First hole band in a continuum model of twisted bilayer MoSe₂ at 2°, with a 5 meV bias

Take a moiré period of 9.4 nm and a mass of 0.6 mₑ, rounded so that a wave p = (h, j), in reciprocal vectors 60° apart, costs 38|p|² = 38(h² + hj + j²) meV. Summing over g = (1, 0), (−1, 1), (0, −1), and with illustrative couplings, one valley's holes see −16 Σ cos(g·r + 145°) + 2.5 in layer 1 and −16 Σ cos(g·r − 145°) − 2.5 in layer 2. Tunnelling out of layer 2 multiplies by −18 Σ exp(iq·r), over q = (−1/3, −1/3), (2/3, −1/3), (−1/3, 2/3). Bloch vector k has p = k + G + K in layer 1 and k + G − K in layer 2, with K = (1/3, 1/3). G is any reciprocal vector. With bands E₁(k) ≤ E₂(k) ≤ …, bound the first one's width W and the gap Δ = min E₂ − max E₁, and test whether the band is topological.

Bounds not marked as approximate are rounded outwards (lower ones down, upper ones up), scaled squared distances up and margins down. Percentages and bounds on W and Δ come from the printed numbers.

The potential is at least −46.1 and the tunnelling at most 54 in norm, so H ≥ 38|p|² − 100.1. Using that on the waves beyond a cutoff, in the Schur complement, gives a lower matrix to set against Ritz's. At Γ and ±K, combine each wave with its turns by 120°, which takes (1, 0) to (−1, 1), and by 240°, weighted by 1, ωᵐ and ω²ᵐ, with ω = exp(2πi/3). H conserves this rotation index m, and the waves with |p|² ≤ 1/3 give these small matrices:

k | m | layer: diagonal entry | size of coupling | lowest level ≤ | with more waves
Γ | 0 | 1: 38/3 + 2.5 − 16 cos 145° ≈ 28.27; 2: 38/3 − 2.5 − 16 cos 145° ≈ 23.27 | 36 | −10.31 | [−11.89, −11.88]
Γ | 1 | 1: 38/3 + 2.5 − 16 cos 265° ≈ 16.56; 2: 38/3 − 2.5 − 16 cos 265° ≈ 11.56 | 18 | −4.11 | [−11.27, −11.26]
Γ | 2 | 1: 38/3 + 2.5 − 16 cos 25° ≈ 0.67; 2: 38/3 − 2.5 − 16 cos 25° ≈ −4.33 | 18 | −20.00 | [−21.24, −21.23]
K | 0 | 1: 38/3 + 2.5 − 16 cos 145° ≈ 28.27; 2: −2.5 | 18√3 | −21.88 | [−25.06, −25.05]
K | 1 | 1: 38/3 + 2.5 − 16 cos 25° ≈ 0.67 | – | 0.67 | [−13.37, −13.36]
K | 2 | 1: 38/3 + 2.5 − 16 cos 265° ≈ 16.561 | – | 16.57 | [−3.84, −3.83]
−K | 0 | 1: 2.5; 2: 38/3 − 2.5 − 16 cos 145° ≈ 23.27 | 18√3 | −19.97 | [−22.87, −22.86]
−K | 1 | 2: 38/3 − 2.5 − 16 cos 25° ≈ −4.33 | – | −4.33 | [−17.09, −17.08]
−K | 2 | 2: 38/3 − 2.5 − 16 cos 265° ≈ 11.561 | – | 11.57 | [−5.56, −5.55]

In the whole zone |k| ≤ 1/√3, and one lower matrix serves for all levels below −10 if the omitted waves lie higher:

waves | omitted waves at least | upper − lower for E₁ and E₂ at the corners
24 | 38(√(13/3) − 1/√3)² − 100.1 ≈ −14 | no bound
42 | 38(√(19/3) − 1/√3)² − 100.1 ≈ 43 | up to about 0.10
72 | 38(√(31/3) − 1/√3)² − 100.1 ≈ 164 | up to about 0.00035

The rotations and a mirror with complex conjugation leave 1/6 of the zone, a triangle with corners Γ = (0, 0), K′ = (2/3, −1/3) and K = (1/3, 1/3) (K′ is equivalent to −K). Cut it into cells, and let μ ≤ E₁ be the lower matrix's least eigenvalue. For any point c, μ − 38|k − c|² is concave in k, so its least value at the corners bounds the whole cell. With rounded entries, four triangles give E₁ ≥ −26.34:

corners | μ there | c | 38 × squared distance to c | least difference
Γ, (1/3, −1/6), (1/6, 1/6) | −21.24, −22.32, −23.37 | (0.22, 0.06) | 2.48, 1.47, 0.33 | −23.79
(1/6, 1/6), (1/3, −1/6), K | −23.37, −22.32, −25.06 | (0.33, 0.16) | 0.98, 4.02, 1.17 | −26.34
(1/3, −1/6), (1/2, 0), K | −22.32, −23.73, −25.06 | (0.33, 0.16) | 4.02, 1.04, 1.17 | −26.34
(1/3, −1/6), K′, (1/2, 0) | −22.32, −22.87, −23.73 | (0.53, −0.12) | 1.91, 1.34, 0.45 | −24.23

From above, freeze each cell's lowest state at its centre. Its energy is convex in k, so the corners prove E₁ ≤ −19.65:

corners | frozen state's energy there
Γ, (1/3, −1/6), (1/6, 1/6) | −19.65, −21.03, −21.88
(1/6, 1/6), (1/3, −1/6), (1/3, 1/12) | −22.79, −20.55, −23.57
(1/6, 1/6), (1/3, 1/12), K | −23.01, −23.62, −24.50
(1/3, −1/6), K′, K | −20.78, −19.72, −20.87

E₂ is bounded from below like E₁, after adding to the lower matrix a large multiple of the projector on the centre's lowest state, which has rank one. Conversely, E₁ ≤ −25.0517 at K, E₁ ≥ −21.2395 at Γ and E₂ ≤ −17.0808 at −K, so Δ ≤ 4.1587 and W ≥ 3.8122. The slack is the distance to that, as a share of it. Now bisect the worst cell repeatedly, each half keeping its parent's bound if that is better. Here the corner values and distances aren't rounded.

triangles, at most | min E₁ ≥ | max E₁ ≤ | min E₂ ≥ | W ≤ | slack | time
4 | −26.26 | −19.65 | −18.80 | 6.61 | 73% | 0.1 s
16 | −25.06 | −21.10 | −17.33 | 3.96 | 3.9% | 0.6 s
64 | −25.0595 | −21.2394 | −17.0846 | 3.8201 | 0.21% | 1.9 s

So 3.8122 ≤ W ≤ 3.8201 and 4.1548 ≤ Δ ≤ 4.1587 meV. The band is isolated, with Δ/W ≥ 1.0, and has m = 2, 0 and 0 at Γ, K and −K. Up to sign, their sum is the Chern number modulo 3, so it isn't zero.

As the phase varies from its 145°, these are the lowest state's m and the least margin by which it lies below the next:

phase | Γ | K | −K
10° | 0, by 38 | 0, by 41 | 0, by 41
40° | 0, by 31 | 0, by 37 | 0, by 36
70° | 0, by 18 | 0, by 27 | 0, by 24
100° | 0, by 2.5 | 0, by 16 | 0, by 11
130° | 2, by 7.5 | 0, by 11 | 0, by 5.7
160° | 2, by 6.2 | 0, by 12 | 0, by 7.0

So bands 1 and 2 touch at Γ between 100 and 130°.